Ising model on the honeycomb lattice, with J₁, J₃, W and h

The infinite honeycomb lattice consists of the integer points (x, y) with x − y not divisible by 3, with metric R² = x² + xy + y². Each site has a spin σ = ±1, and H = Σ J σᵢσⱼ + Σ W σᵢσⱼσₖ − Σ h σᵢ, counting each pair once, with couplings labelled by symmetry class. W acts on every image of the right triangle (−1,0), (1,0), (0,1) (6 per site).

class | R² | example | pairs per site
1 | 1 | (1,0) to (0,1) | 3/2
3 | 4 | (−1,0) to (1,0) | 3/2

Bound the ground-state energy per site, E₀, for (J₁, J₃, W, h) = (−6, 2, 1, 5), (4, −1, −1, 3), (3, −2, 1, 15), (20, −7, 1, 30) and (6, −2, 1, 3).

With spatial averages M = ⟨σ⟩, C = ⟨σᵢσⱼ⟩ and T = ⟨σᵢσⱼσₖ⟩, the energy per site is E = (3/2)J₁C₁ + (3/2)J₃C₃ + 6WT − hM. An inequality that holds in every state of a small cluster can be averaged over all the cluster's symmetry images. That makes it a linear constraint on these moments in any configuration, periodic or not. Below, a, b, c, … are the values on a cluster's sites, in order, and brackets give the classes of their pairs. Each step adds a constraint that the last optimum violates, and minimizes E again. The steps were picked from a wider search, with the final certificate known.

For (−6, 2, 1, 5), E = −5M − 9C₁ + 3C₃ + 6T. Term by term, E ≥ −23 at the moments (M, C₁, C₃, T) = (1, 1, −1, −1).
On the pair a (−1,0), b (1,0) [in class 3], L₁ = ⟨(1−a)(1−b)⟩ = 1 − 2M + C₃ ≥ 0. It was −2 at the last optimum; now linear programming gives E ≥ −18 at (0, 1, −1, −1).
On the right triangle a (−1,0), b (1,0), c (0,1) [bc in class 1; abc in T], ⟨(1−a)(1−b)(1+c) + (1−a)(1+b)(1−c)⟩ = 2 − 2M − 2C₁ + 2T, so L₂ = 1 − M − C₁ + T ≥ 0. It was −1; now E ≥ −13 at (−1, 1, −1, −1).
On (−1,0), (1,0), (0,1) [ab in class 3; abc in T], ⟨(1−a)(1−b)(1+c) + (1+a)(1+b)(1+c)⟩ = 2 + 2M + 2C₃ + 2T, so L₃ = 1 + M + C₃ + T ≥ 0. It was −2; now E ≥ −12 at (0, 1, −1, 0).
On a (0,2), b (0,1), c (1,0), d (2,0) [ab, bc, cd in class 1; da in 3], one of a = b, b = c, c = d, d ≠ a must fail. Their failure rates obey 3(1 − C₁)/2 + (1 + C₃)/2 ≥ 1, or L₄ = 2 − 3C₁ + C₃ ≥ 0. It was −2; now E ≥ −65/7 at (1/7, 3/7, −5/7, −3/7).
On a (1,0), b (2,0), c (0,1), d (0,2), add these lines, whose means follow the arrows:
  a + c − 2(b + d) → −2M
  −2(ab + ac + cd) → −6C₁
  2bd → 2C₃
  abd + bcd → 2T
Over 2⁴ states the least sum is −4, so L₅ = 2 − M − 3C₁ + C₃ + T ≥ 0. It was −4/7; now E ≥ −41/5 at (1/5, 1/5, −3/5, −3/5).
On the rectangle a (0,−1), b (−1,0), c (1,0), d (0,1), add:
  ad + bc → 2C₃
  abc + abd + acd + bcd → 4T
Over 2⁴ states the least sum is −2, so L₆ = 1 + C₃ + 2T ≥ 0. It was −4/5; now E ≥ −23/3 at (1/3, 1/3, −1/3, −1/3).
On a (1,−1), b (−1,0), c (1,0), d (2,0), e (0,1), add:
  a + e − 2d − 4c − 6b → −10M
  −2cd − 5(ac + ce) → −12C₁
  6bc → 6C₃
  2(ad + ae + de) − 3(ab + be) → 0, in a further class 2, with R² = 3
  3(abc + bce) → 6T
Over 2⁵ states the least sum is −10, so L₇ = 5 − 5M − 6C₁ + 3C₃ + 3T ≥ 0. It was −2/3; now E ≥ −53/7 at (1/7, 3/7, −1/7, −3/7).
The certificate is E + 53/7 = (33/14)L₂ + (27/14)L₅ + (9/14)L₆ + (1/7)L₇, in which no term is negative. From above, a search of periodic cells suggests σ = −1 only where 4x − y ≡ 1, 2, 5, 7, 10, 11 mod 21 (14-site √7×√7 cell). Per cell 6 of 21 and 12 of 21 pairs are antiparallel, which matches the optimum, so E₀ = −53/7.
Relative to the ordering energy (a uniformly random configuration’s energy minus this one’s), 53/7, the gap went 204%, 138%, 72%, 58%, 23%, 8.3%, 1.3%, 0, and dropping one constraint reopens it to 28% (L₂), 9.3% (L₅), 5.7% (L₆) or 1.3% (L₇). The simpler choice of σ = −1 everywhere has moments (−1, 1, 1, −1), so the certificate's nonzero term is L₇ = 4, and it lies (1/7)·4 = 4/7 above the lower bound.

For (4, −1, −1, 3), E = −3M + 6C₁ − (3/2)C₃ − 6T. With L₁ to L₇, E ≥ −33/2 at (1, −1, 1, 1).
On (1,0), (0,1) [in class 1], L₈ = ⟨(1−a)(1−b)⟩ = 1 − 2M + C₁ ≥ 0. It was −2; now E ≥ −27/2 at (0, −1, 1, 1).
On the sites of L₂, ⟨(1−a)(1−b)(1−c) + (1−a)(1+b)(1+c)⟩ = 2 − 2M + 2C₁ − 2T, so L₉ = 1 − M + C₁ − T ≥ 0. It was −1; now E ≥ −21/2 at (−1, −1, 1, 1).
On the sites of L₈, L₁₀ = ⟨(1+a)(1+b)⟩ = 1 + 2M + C₁ ≥ 0. It was −2; now E ≥ −17/2 at (−1/3, −1/3, 1, 1).
On the sites of L₃, ⟨(1−a)(1+b)(1+c) + (1+a)(1−b)(1+c)⟩ = 2 + 2M − 2C₃ − 2T, so L₁₁ = 1 + M − C₃ − T ≥ 0. It was −4/3; now E ≥ −15/2 at (0, −1, 1, 0).
On a (0,2), b (2,0), c (1,0), d (0,1) [bc, cd, da in 1; ab in 3], one of a = b, b ≠ c, c ≠ d, d ≠ a must fail. Their failure rates obey (1 − C₃)/2 + 3(1 + C₁)/2 ≥ 1, or L₁₂ = 2 + 3C₁ − C₃ ≥ 0. It was −2; now E ≥ −69/10 at (−1/5, −3/5, 1/5, 3/5).
On the sites of L₆, add:
  ab + cd → 2C₁
  −(abc + abd + acd + bcd) → −4T
Over 2⁴ states the least sum is −2, so L₁₃ = 1 + C₁ − 2T ≥ 0. It was −4/5; now E ≥ −13/2 at (1/3, −1/3, 1, 1/3).
On the sites of L₇, add:
  4c + a + e − 2d − 6b → −2M
  5(ac + ce) + 2cd → 12C₁
  −6bc → −6C₃
  2(ad + ae + de) − 3(ab + be) → 0, in class 2
  −3(abc + bce) → −6T
Over 2⁵ states the least sum is −10, so L₁₄ = 5 − M + 6C₁ − 3C₃ − 3T ≥ 0. It was −4/3; now E ≥ −6 at (1/2, 0, 1, 1/2).
The certificate is E + 6 = (21/16)L₈ + (39/16)L₁₃ + (3/8)L₁₄ + (3/8)(1 − C₃). Take σ = −1 only at (0,1), (2,1), with periods (2,2), (−2,4) (8-site 2×2 cell). Per cell 6 of 12 and 0 of 12 pairs are antiparallel, which matches the optimum, so E₀ = −6.
Relative to the ordering energy, 6, the gap went 175%, 125%, 75%, 42%, 25%, 15%, 8.3%, 0, and dropping one constraint reopens it to 13% (L₁₃) or 8.3% (L₁₄). Dropping just L₈ costs nothing. As T = 1/2 − (1/16)L₈ − (11/16)L₁₃ + (1/8)L₁₄ − (3/8)(1 − C₃), any configuration within ε of E₀ has 1/2 − ε ≤ T ≤ 1/2 + (1/3)ε.

For (3, −2, 1, 15), E = −15M + (9/2)C₁ − 3C₃ + 6T. With L₁ to L₁₄, E ≥ −31/2 at (1/3, −1/3, 1, −1).
On the sites of L₃, ⟨(1−a)(1+b)(1−c) + (1+a)(1−b)(1−c)⟩ = 2 − 2M − 2C₃ + 2T, so L₁₅ = 1 − M − C₃ + T ≥ 0. It was −4/3; now E ≥ −21/2 at (1/2, 0, 0, −1/2).
On a (1,0), b (2,0), c (0,1), d (2,1), e (0,2), add:
  −2(b + c) − 4a → −8M
  2(ab + ac) + bd + ce → 6C₁
  −2(be + cd) → −4C₃
  2(abe + acd) + bcd + bce + bde + cde → 8T
Over 2⁵ states the least sum is −6, so L₁₆ = 3 − 4M + 3C₁ − 2C₃ + 4T ≥ 0. It was −1; now E ≥ −99/10 at (3/5, 1/5, 1/5, −1/5).
On the regular hexagon a (1,0), b (2,0), c (0,1), d (2,1), e (0,2), f (1,2), add:
  −4(a + b + c + d + e + f) → −24M
  −2(af + be + cd) → −6C₃
  3(abe + abf + acd + acf + adf + aef + bcd + bce + bde + bef + cde + cdf) → 36T
Over 2⁶ states the least sum is −18, so L₁₇ = 3 − 4M − C₃ + 6T ≥ 0. It was −4/5; now E ≥ −19/2 at (2/3, 1/3, 1/3, 0).
The certificate is E + 19/2 = (1/2)L₂ + 5L₈ + (5/2)L₁₅ + (1/2)L₁₇. Take σ = −1 only at (1,0), with periods (3,0), (0,3) (6-site √3×√3 cell). Per cell 3 of 9 and 3 of 9 pairs are antiparallel, which matches the optimum, so E₀ = −19/2.
Relative to the ordering energy, 19/2, the gap went 63%, 11%, 4.2%, 0, and dropping one constraint reopens it to 18% (L₈), 15% (L₁₅) or 4.2% (L₁₇). Dropping just L₂ costs nothing. For general couplings the multipliers are (3J₃ + 5h − 15J₁ − 18W)/12 on L₂, (3J₁ + 3J₃ − 18W + 5h)/12 on L₈, (h − 3J₁ − 21J₃ − 18W)/12 on L₁₅ and (3J₁ + 3J₃ + 18W − h)/12 on L₁₇. Varying h alone, the proof holds for 69/5 ≤ h ≤ 21. Above 21 the structure is beaten by σ = +1 everywhere, with moments (1, 1, 1, 1).

For (20, −7, 1, 30), E = −30M + 30C₁ − (21/2)C₃ + 6T. With L₁ to L₁₇, E ≥ −1557/58 at (7/29, −15/29, 13/29, 3/29).
On the sites of L₇, add:
  6b − 2d − 5(a + e) − 8c → −14M
  5(ac + ce) + 2cd → 12C₁
  −6bc → −6C₃
  2(ad + ae + de) − 3(ab + be) → 0, in class 2
  3(abc + bce) → 6T
Over 2⁵ states the least sum is −10, so L₁₈ = 5 − 7M + 6C₁ − 3C₃ + 3T ≥ 0. It was −24/29; now E ≥ −249/10 at (1/5, −3/5, 1/5, 1/5).
On a (2,−2), b (0,−1), c (1,−1), d (3,−1), e (1,0), f (2,0), g (−1,1), k (0,1), l (2,1), m (0,2), add:
  −4(c + f + k) − 10e → −22M
  4(ce + ef + ek) + 3(ac + bc + df + fl + gk + km) → 30C₁
  −2(af + bk + cd + cg + fm + kl) → −12C₃
  2(ab + dl + gm) − 2(ad + bg + lm) → 0, in class 2
  aef + bek + cde + ceg + efm + ekl → 6T
Over 2¹⁰ states the least sum is −22, so L₁₉ = 11 − 11M + 15C₁ − 6C₃ + 3T ≥ 0. It was −4/5; now E ≥ −143/6 at (1/3, −1/3, 5/9, 1/3).
The certificate is E + 143/6 = (19/4)L₈ + (1/4)L₁₃ + (5/6)L₁₈ + (4/3)L₁₉. Take σ = −1 only at (0,−1), (5,0), (0,1), (2,1), (1,3), (1,5), with periods (3,3), (−3,6) (18-site 3×3 cell). Per cell 18 of 27 and 6 of 27 pairs are antiparallel, which matches the optimum, so E₀ = −143/6.
Relative to the ordering energy, 143/6, the gap went 13%, 4.5%, 0, and dropping one constraint reopens it to 5.6% (L₈), 1.7% (L₁₈) or 4.5% (L₁₉). Dropping just L₁₃ costs nothing. For general couplings the multipliers are (3J₁ + 11J₃ + 6W + h)/4 on L₈, (h − 3J₁ − 7J₃ − 18W)/4 on L₁₃, (2h − 6J₁ − 11J₃ − 12W)/6 on L₁₈ and (3J₁ + 4J₃ + 6W − h)/6 on L₁₉. Varying h alone, the proof holds for 29 ≤ h ≤ 38. Above 38 the structure is beaten by σ = −1 only at (0,1), (2,1), with periods (2,2), (−2,4) (8-site 2×2 cell), with moments (1/2, 0, 1, 1/2).

For (6, −2, 1, 3), E = −3M + 9C₁ − 3C₃ + 6T. With L₁ to L₁₉, E ≥ −57/7 at (−1/7, −5/7, −1/7, −3/7).
On the sites of L₂, ⟨(1+a)(1−b)(1−c) + (1+a)(1+b)(1+c)⟩ = 2 + 2M + 2C₁ + 2T, so L₂₀ = 1 + M + C₁ + T ≥ 0. It was −2/7; now E ≥ −39/5 at (1/13, −51/65, −27/65, −19/65).
On the sites of L₅, add:
  −(a + c) → −2M
  ab + ac + cd → 3C₁
  −bd → −C₃
  abd + bcd → 2T
Over 2⁴ states the least sum is −2, so L₂₁ = 2 − 2M + 3C₁ − C₃ + 2T ≥ 0. It was −44/65; now E ≥ −7 at (−1/3, −1/3, 1, −1/3).
On the sites of L₇, add:
  6b + 2d − (a + e) − 4c → 2M
  5(ac + ce) + 2cd → 12C₁
  −6bc → −6C₃
  2(ad + ae + de) − 3(ab + be) → 0, in class 2
  3(abc + bce) → 6T
Over 2⁵ states the least sum is −10, so L₂₂ = 5 + M + 6C₁ − 3C₃ + 3T ≥ 0. It was −4/3; now E ≥ −33/5 at (−1/5, −3/5, 1/5, −1/5).
On a cluster of 13 sites, optimized weights (not listed), checked on all 2¹³ states, give L₂₃ = 21 − 6M + 29C₁ − 10C₃ + 22T ≥ 0. It was −8/5; now E ≥ −19/3 at (−1/9, −7/9, −1/3, −1/9).
The certificate is E + 19/3 = (1/6)L₁₀ + (1/6)L₁₂ + (7/6)L₂₁ + (1/6)L₂₃. Take σ = +1 only at (0,−8), (0,−5), (5,−5), (1,−4), (3,−4), (6,−4), (−1,−3), (4,−3), (0,−2), (2,−2), (6,−2), (−3,−1), (0,−1), (4,−1), (−8,0), (−5,0), (−2,0), (2,0), (5,0), (8,0), (−4,1), (0,1), (3,1), (6,1), (9,1), (11,1), (−2,2), (0,2), (4,2), (−4,3), (1,3), (5,3), (−3,4), (−1,4), (2,4), (−5,5), (0,5), (3,5), (−4,6), (−2,6), (1,6), (0,8), (1,9), (1,11), with periods (7,7), (−7,14) (98-site 7×7 cell). Per cell 128 of 147 and 94 of 147 pairs are antiparallel, and the moments are (−5/49, −109/147, −41/147, −5/49), so −19/3 ≤ E₀ ≤ −43/7. The gap, (1/6)·(8/147) + (1/6)·(8/147) + (7/6)·(8/147) + (1/6)·(32/49) = 4/21, comes from L₁₀ = 8/147, L₁₂ = 8/147, L₂₁ = 8/147 and L₂₃ = 32/49. The search did not close it.
Relative to the ordering energy, 43/7, the gap went 33%, 27%, 14%, 7.4%, 3.1%, and dropping one constraint widens it to 4.1% (L₁₂), 8.0% (L₂₁) or 7.4% (L₂₃). Dropping just L₁₀ costs nothing. The simpler choice of σ = +1 only at (1,−3), (4,−3), (2,−2), (0,−1), (4,−1), (2,0), (5,0), (7,0), (−3,1), (−1,1), (0,1), (3,1), (8,1), (1,2), (4,2), (−2,3), (2,3), (−1,4), (3,4), (0,5), (1,6), (1,8), with periods (5,5), (−5,10) (50-site 5×5 cell) has moments (−3/25, −49/75, −1/15, −3/25), so the certificate's nonzero terms are L₁₀ = 8/75, L₁₂ = 8/75, L₂₁ = 8/75 and L₂₃ = 4/5, and it lies (1/6)·(8/75) + (1/6)·(8/75) + (7/6)·(8/75) + (1/6)·(4/5) = 22/75 above the lower bound.

The searches whose results were kept took 4 s.